Weighted Anderson clusters for the spin-½ Heisenberg meta-phenylene chain

Each cell n ∈ ℤ has spins aₙ, bₙ, cₙ, dₙ, fₙ and gₙ of length ½ (ħ = 1), and

H = Σₙ [−aₙ·bₙ − bₙ·cₙ − cₙ·fₙ − fₙ·gₙ − aₙ·dₙ − dₙ·gₙ + 0.5 gₙ·aₙ₊₁].

Bound the ground-state energy per cell, e, by sharing each coupling among its copies in a finite cluster, equally and then optimally.

Gaps and percentage ranges come from the printed, rounded bounds, and the ranges are rounded outwards (lower ends down, upper ends up).

If the translates of K add up to H, then e is at least K's lowest level. All bounds are verified and rounded outwards. On the consecutive sites a₁, b₁, c₁, d₁, f₁, g₁, a₂ (written a₁…a₂), equal shares give

K = −a₁·b₁ − b₁·c₁ − c₁·f₁ − f₁·g₁ − a₁·d₁ − d₁·g₁ + (1/2) g₁·a₂.

The sectors of K begin at −1.094 for total spin ½ (14 multiplets), −1.285 for 3/2 (14), −1.723 for 5/2 (6) and −1.375 for 7/2 (1). So e ≥ −1.723.

On a₁…b₂, equal shares give

K = −(1/2) (a₁·b₁ + a₂·b₂) − b₁·c₁ − c₁·f₁ − f₁·g₁ − a₁·d₁ − d₁·g₁ + (1/2) g₁·a₂.

The sectors of K begin at −1.164 for total spin 0 (14 multiplets), −1.359 for 1 (28), −1.712 for 2 (20), −1.629 for 3 (7) and −1.375 for 4 (1). So e ≥ −1.712.

The lowest multiplet has ⟨a₁·b₁⟩ = 0.250 and ⟨a₂·b₂⟩ = 0.236. To first order, moving part of a negative coupling to a copy with a lower mean raises the level. Optimizing and rounding gives

K = 0.125 a₁·b₁ − 1.125 a₂·b₂ − b₁·c₁ − c₁·f₁ − f₁·g₁ − a₁·d₁ − d₁·g₁ + 0.5 g₁·a₂.

The sectors of K begin at −1.547 for total spin 0, −1.669 for 1, −1.7064 for 2, −1.606 for 3 and −1.375 for 4. So e ≥ −1.707.

Matrix-product states of bond dimension χ give e ≤ −1.666 (χ = 2), −1.674 (χ = 4), −1.677 (χ = 8) and −1.678 (χ = 16 to 48). For 13 of the 35 clusters tried, picked by their results, the table has the lower bound with equal shares, that level's total spin, and the bound with optimized shares. A gap is the distance to −1.678 as a fraction of |e| ≈ 1.678.

cluster | spins | states | equal shares | total spin | gap | optimized | gap | time
a₁…a₂ | 7 | 128 | −1.723 | 5/2 | 2.7% | −1.723 | 2.7% | 0.02 s
g₁…a₃ | 8 | 256 | −1.700 | 2 | 1.3% | −1.700 | 1.3% | 0.02 s
a₁…c₂ | 9 | 512 | −1.712 | 3/2 | 2.0% | −1.706 | 1.7% | 0.07 s
b₁…d₂ | 9 | 512 | −1.703 | ½ | 1.5% | −1.703 | 1.5% | 0.03 s
c₁…f₂ | 9 | 512 | −1.703 | ½ | 1.5% | −1.703 | 1.5% | 0.03 s
d₁…g₂ | 9 | 512 | −1.705 | 3/2 | 1.6% | −1.699 | 1.3% | 0.06 s
f₁…a₃ | 9 | 512 | −1.701 | 3/2 | 1.4% | −1.699 | 1.3% | 0.07 s
g₁…b₃ | 9 | 512 | −1.701 | 3/2 | 1.4% | −1.699 | 1.3% | 0.06 s
d₁…a₃ | 10 | 1024 | −1.705 | 1 | 1.6% | −1.698 | 1.2% | 0.1 s
c₁…a₃ | 11 | 2048 | −1.706 | ½ | 1.7% | −1.698 | 1.2% | 0.2 s
c₁…b₃ | 12 | 4096 | −1.700 | 0 | 1.3% | −1.697 | 1.1% | 0.5 s
a₁…a₃ | 13 | 8192 | −1.709 | ½ | 1.8% | −1.694 | 0.95% | 1 s
d₁…f₃ | 14 | 16384 | −1.691 | 1 | 0.77% | −1.690 | 0.72% | 9 s

So −1.690 ≤ e ≤ −1.678. The lower bound comes from the row d₁…f₃, whose shares are listed below. The cluster a₁…c₂, which cuts g₀·a₁ on the left and c₂·f₂, a₂·d₂ on the right, leaves an optimized gap of 0.028, which is 1.3 times the 0.021 of f₁…a₃, which cuts c₁·f₁, d₁·g₁ on the left and a₃·b₃, a₃·d₃ on the right. On c₁…a₃ optimizing gains 0.008. With the rest kept equal, reweighting cₙ·fₙ, fₙ·gₙ and dₙ·gₙ alone recovers 76% of the unrounded gain; gₙ·aₙ₊₁ alone, 93% (separate gains need not add up).

On d₁…f₃, the rounded shares below, listed from left to right, prove e ≥ −1.690. At the optimum, some state of the lowest level gives all copies of a term one mean. The means are uncertified.

term | copies' means at equal shares | new shares | common mean at the optimum | trial state
aₙ·bₙ | 0.24, 0.24 | −0.28, −0.72 | 0.243 | 0.243
bₙ·cₙ | 0.25, 0.25 | −0.36, −0.64 | 0.249 | 0.249
cₙ·fₙ | 0.25, 0.25 | −0.7, −0.3 | 0.249 | 0.249
fₙ·gₙ | 0.24, 0.24 | −0.32, −0.68 | 0.244 | 0.243
aₙ·dₙ | 0.24, 0.24 | −0.64, −0.36 | 0.243 | 0.241
dₙ·gₙ | 0.24, 0.24 | −0.23, −0.77 | 0.242 | 0.241
gₙ·aₙ₊₁ | −0.45, −0.44 | 0.18, 0.32 | −0.437 | −0.424

The classical energy is −1.625, so fluctuations deepen it by 3.2 to 4.0%. Linear spin-wave theory gives −1.6679, above [−1.690, −1.678].

With coupling J on gₙ·aₙ₊₁, the cluster a₁…b₂ has these rounded best shares. The upper bounds use χ ≤ 16.

J | equal-share bound | shares of aₙ·bₙ | e ≥ | e ≤
0.25 | −1.596 | 0, −1 | −1.595 | −1.580
0.75 | −1.843 | 0.15, −1.15 | −1.832 | −1.790
1 | −1.986 | 0.15, −1.15 | −1.968 | −1.914
1.5 | −2.294 | 0.1, −1.1 | −2.263 | −2.188